Three to six α particles with a soft-core force and Coulomb repulsion: energy bounds

N α particles, treated as structureless bosons, move in the three-dimensional continuum at zero total momentum, with H = Σpᵢ²/2m + Σv(rᵢⱼ) and
v(r) = 500 exp(−(r/1.43)²) + 5.76 erf(0.6r)/r − 147 exp(−(r/2.1)²).
Energies are in MeV and lengths in fm, with ħ²/m = 10.45. These are cluster models of ¹²C, ¹⁶O, ²⁰Ne and ²⁴Mg. Bound the ground-state energy E for N = 3 to 6, and decide which clusters are stable.

Bounds and ranges are rounded outwards (lower ends down, upper ends up), with pair levels rounded down, and ⟨h⟩ up. Percentages come from the printed numbers, and those after ≤ are rounded up.

Pair bounds. E is at least the number of pairs times the lowest level of h = −a∇² + v. Dropping each pair's overall motion gives a = 10.45/(N − 1); the Hall–Post identity Σ(pᵢ − pⱼ)² = NΣpᵢ² − (Σpᵢ)² drops nothing and gives a = 20.9/N. The h's among any n particles add up to n bosons with ħ²/m = 10.45n/N, whose energy Temple's bound can enclose. From above, exp(−Σrᵢⱼ²/2Ns) gives each pair ⟨h⟩ = 3a/4s + 500/(1 + 2s/1.43²)^(3/2) + 5.76 √(2/π)/√(s + 25/18) − 147/(1 + 2s/2.1²)^(3/2). Percentages are gaps to the best upper bound, relative to its size.

N = 3. With a = 5.225, E ≥ 3 × (−3.22) = −9.66 (141%); with a ≈ 6.967, E ≥ 3 × (−2.26) = −6.78 (69%, 0.07 s). No s was found that makes ⟨h⟩ negative.

N = 4. With a = 5.225, E ≥ 6 × (−3.22) = −19.32, but no trial state of negative energy was found.

N = 5. With a = 4.18, E ≥ 10 × (−3.94) = −39.4, but no trial state of negative energy was found.

N = 6. With a ≈ 3.483, E ≥ 15 × (−4.50) = −67.5, but no trial state of negative energy was found.

Upper bounds from sums of K Gaussians exp(−Σcᵢⱼrᵢⱼ²), symmetrized as needed:
system | K | E ≤ | gap to the best lower bound | time
N = 3 | 32 | −4.014 | 69% | 3.8 s
Bases with ⟨H⟩ ≥ 0 are left out. Temple's inequality needs a proved bound β on the next level that lies above these, and none was found for N = 3.

Uncertified moments, in h's lowest level / in the last trial state:
N | ⟨T⟩ | rms r | R: probability of r < R
3 | 10.00 / 8.944 | 3.631 / 3.974 | 2.5: 0.092 / 0.081; 3.4: 0.515 / 0.415; 5.2: 0.950 / 0.885
Dividing ⟨h⟩'s excess by h's even-parity gap bounds the chance that a pair is outside that level: (−1.338 + 2.26)/2.26 ≤ 41% for N = 3.

Results. Two particles have energy in [−0.93679, −0.93678] MeV. For N = 3, −6.78 ≤ E ≤ −4.014: it is 3.0 to 5.9 MeV below its lowest break-up threshold. For N = 4, binding is undecided. For N = 5, binding is undecided. For N = 6, binding is undecided.